Certified correlations of the spin-(3/2, ½, ½) Heisenberg triangular tube

Each cell n ∈ ℤ has spins aₙ, bₙ and cₙ of lengths 3/2, ½ and ½ (ħ = 1), and

H = Σₙ [aₙ·aₙ₊₁ + bₙ·bₙ₊₁ + cₙ·cₙ₊₁ + 2 (aₙ·bₙ + bₙ·cₙ + aₙ·cₙ)].

Bound the mean of O = aₙ·aₙ₊₁, averaged over n, in every ground state, and then other correlations.

Bounds are rounded outwards (lower ones down, upper ones up). Widths come from the printed bounds.

The spectrum of O runs from −3.75 to 2.25. A matrix-product state of bond dimension χ = 48 has energy at most U = −6.7446 per cell. A ground state of H is a trial state for H + tΣₙO, so if that operator's energy is at least L(t), then t⟨O⟩ ≥ L(t) − U.

For t = −1, that operator is the sum of the translates of

K = b₁·b₂ + c₁·c₂ + a₁·b₁ + a₂·b₂ + b₁·c₁ + b₂·c₂ + a₁·c₁ + a₂·c₂.

The lowest sectors of K begin at −4.8392 for total spin 0, −4.658 for 1 and −3.681 for 2. The lowest is a root of λ³ + 3λ² − 12λ − 15. So ⟨O⟩ ≤ (−4.840 + 6.7446)/(−1) ≤ −1.904.

Averaged over translations, any state's density matrix on the consecutive sites b₁, c₁, a₂, b₂, c₂, a₃, b₃, c₃, a₄ (written b₁…a₄) has equal marginals on its first and last six spins. Minimizing the energy over all such matrices, at round values of t picked with hindsight from the optimization below, gives:

t | L(t) | ⟨O⟩
−2 | −5.651 | ≤ −0.546
−1 | −4.716 | ≤ −2.028
−0.5 | −5.765 | ≤ −1.959
1 | −9.525 | ≥ −2.781
2 | −12.228 | ≥ −2.742
5 | −20.661 | ≥ −2.784

With t optimized for each side, and shown rounded, the interval closes as follows. Each row rests on separate certificates, which are not printed. Widths are fractions of the operator's spectral range.

best cluster tried of each length, by L(0) | L(0) | best t (lower, upper) | ⟨O⟩ | width | time
a₁…c₂ | −7.717 | 5.6, −1.085 | −3.664 to −1.955 | 28% | 0.2 s
a₁…a₃ | −7.058 | 3.08, −0.9348 | −2.877 to −2.005 | 15% | 0.4 s
a₁…b₃ | −7.014 | 2.7409, −0.873 | −2.847 to −2.030 | 14% | 1 s
b₁…a₄ | −6.951 | 1.97, −0.836 | −2.742 to −2.040 | 12% | 5 s

Without any U, b₁…a₄ allows −3.001 to 2.25; with U = −5.24999 (χ = 1), −2.983 to −0.632; with U = −6.282 (χ = 2), −2.875 to −1.586; with U = −6.588 (χ = 4), −2.804 to −1.872; with U = −6.692 (χ = 8), −2.766 to −1.980.

The same method bounds other means. The last two columns, from the density matrix that gives L(0) and from the trial state, are uncertified.

operator | spectral range | proved on b₁…a₄ | width | at L(0) | trial state
aₙ·aₙ₊₁ | 6 | −2.742 to −2.040 | 12% | −2.464 | −2.322
bₙ·bₙ₊₁ | 1 | −0.423 to −0.109 | 31% | −0.292 | −0.273
aₙ·bₙ | 2 | −1.240 to −0.754 | 24% | −1.092 | −1.086
bₙ·cₙ | 1 | 0.084 to 0.25 | 17% | 0.233 | 0.234
cₙ·aₙ₊₁ | 2 | 0.423 to 0.746 | 16% | 0.654 | 0.633
cₙ·bₙ₊₁ | 1 | −0.376 to −0.015 | 36% | −0.198 | −0.186
aₙ·bₙ₊₁ | 2 | 0.446 to 0.749 | 15% | 0.675 | 0.633
cₙ·aₙ₊₂ | 2 | −0.920 to −0.186 | 37% | −0.605 | −0.502
bₙ·aₙ₊₂ | 2 | −0.920 to −0.186 | 37% | −0.605 | −0.502

These averages over n have consequences. The spins aₙ and bₙ are entangled for at least some n, as −0.754 < −0.75, the limit for separable states. The term 2 bₙ·cₙ has a positive mean energy, at least 0.168.